Two fermions and an impurity in a one-dimensional trap

Two identical fermions A of mass 4 and an atom B of mass 3 move on a continuous line, each in a harmonic trap with ħ = ω = 1. Pairs repel by gδ(x − x′), with g(AB) = 0.5. E is the lowest level of even parity of the internal motion, without the centre of mass's ½.

Bounds are rounded outwards (lower ones down, upper ones up). Gaps come from the printed numbers.

In mass-scaled coordinates this is a plane oscillator, where a pair of reduced mass μ makes a δ line of strength γ = g√μ: 0.5√(12/7) = 0.65465 for AB. Each ordering fills a wedge of angle φ, with cos²φ = 2 × (12/7)/4² = 3/14 (62.425°) for AAB and cos²φ = (12/7) × (12/7)/3² = 16/49 (55.150°) for ABA. Free levels are 3, 5, 5, 7, 7, 7, 9, 9, …, and hard cores on all three pairs give 1 + 180°/62.425° in AAB, so 3 ≤ E ≤ 3.884.

In the free state with (1, 1) quanta along and across AA, √π V = 2 × 0.65465 × 99/196 ≈ 0.661, so first order estimates 3 + 0.661/√π = 3.373.

Weinstein weakens each line by letting it act on only n Hermite modes. With G their free resolvent, each negative eigenvalue of 1/γ + G(ε) is a level lifted above ε. Take ε = 3.1 and the mode exp(−x²/2), which leaves 2.6 for the motion across. On one line G = Γ(−1.05)/2Γ(−0.55) = −2.7452. Between lines √π G = Σⱼ C(2j, j) 4⁻ʲ cos²ʲφ/(2j + 1 − ε):
AB and the other AB: −1/2.1 − (8/49)/0.1 + (96/2401)/1.9 + 0.0109/3.9 + 0.00311/5.9 + …, so the whole series gives G = −1.1760.
On the normalized difference of the AB modes, 1/γ + G = 1.5275 − 2.7452 + 1.1760 ≈ −0.042. Of one free level under 3.1, none can stay, so E ≥ 3.1. At 3.15, 0.595 lifts zero of one, too few.

Rayleigh–Ritz with polynomials in each wedge's polar coordinates gives upper bounds. Gaps are relative to the shift from 3, about 0.282.
n | trial functions | lower | upper | gap | time
1 | hard cores | 3.10 | 3.89 | 280% | 40 ms
2 | 10 | 3.2821 | 3.2895 | 2.6% | 50 ms
4 | 36 | 3.2821914 | 3.2821966 | 0.0018% | 60 ms
8 | 78 | 3.28219167 | 3.28219172 | 1.8×10⁻⁵% | 80 ms
So 3.28219167 ≤ E ≤ 3.28219172.

The same methods enclose the other low levels of this symmetry.
level | free | bounds (lower at n = 8) | all cores hard
second | 5 | [5.228125, 5.228126] | 3 + 180°/62.425° ≈ 5.883 in AAB
third | 5 | [5.377902, 5.377903] | 1 + 360°/62.425° ≈ 6.767 in AAB
fourth | 7 | [7.020932, 7.020933] | 1 + 360°/55.150° ≈ 7.528 in ABA
fifth | 7 | [7.198375, 7.198376] | 5 + 180°/62.425° ≈ 7.883 in AAB
sixth | 7 | [7.371333, 7.371334] | 3 + 360°/62.425° ≈ 8.767 in AAB

Scaling all couplings:
g(AB) | lower at n = 16 | upper
0.05 | 3.0362337 | 3.0362338
0.25 | 3.1615672 | 3.1615673
1 | 3.4430800 | 3.4430801
5 | 3.7556754 | 3.7556756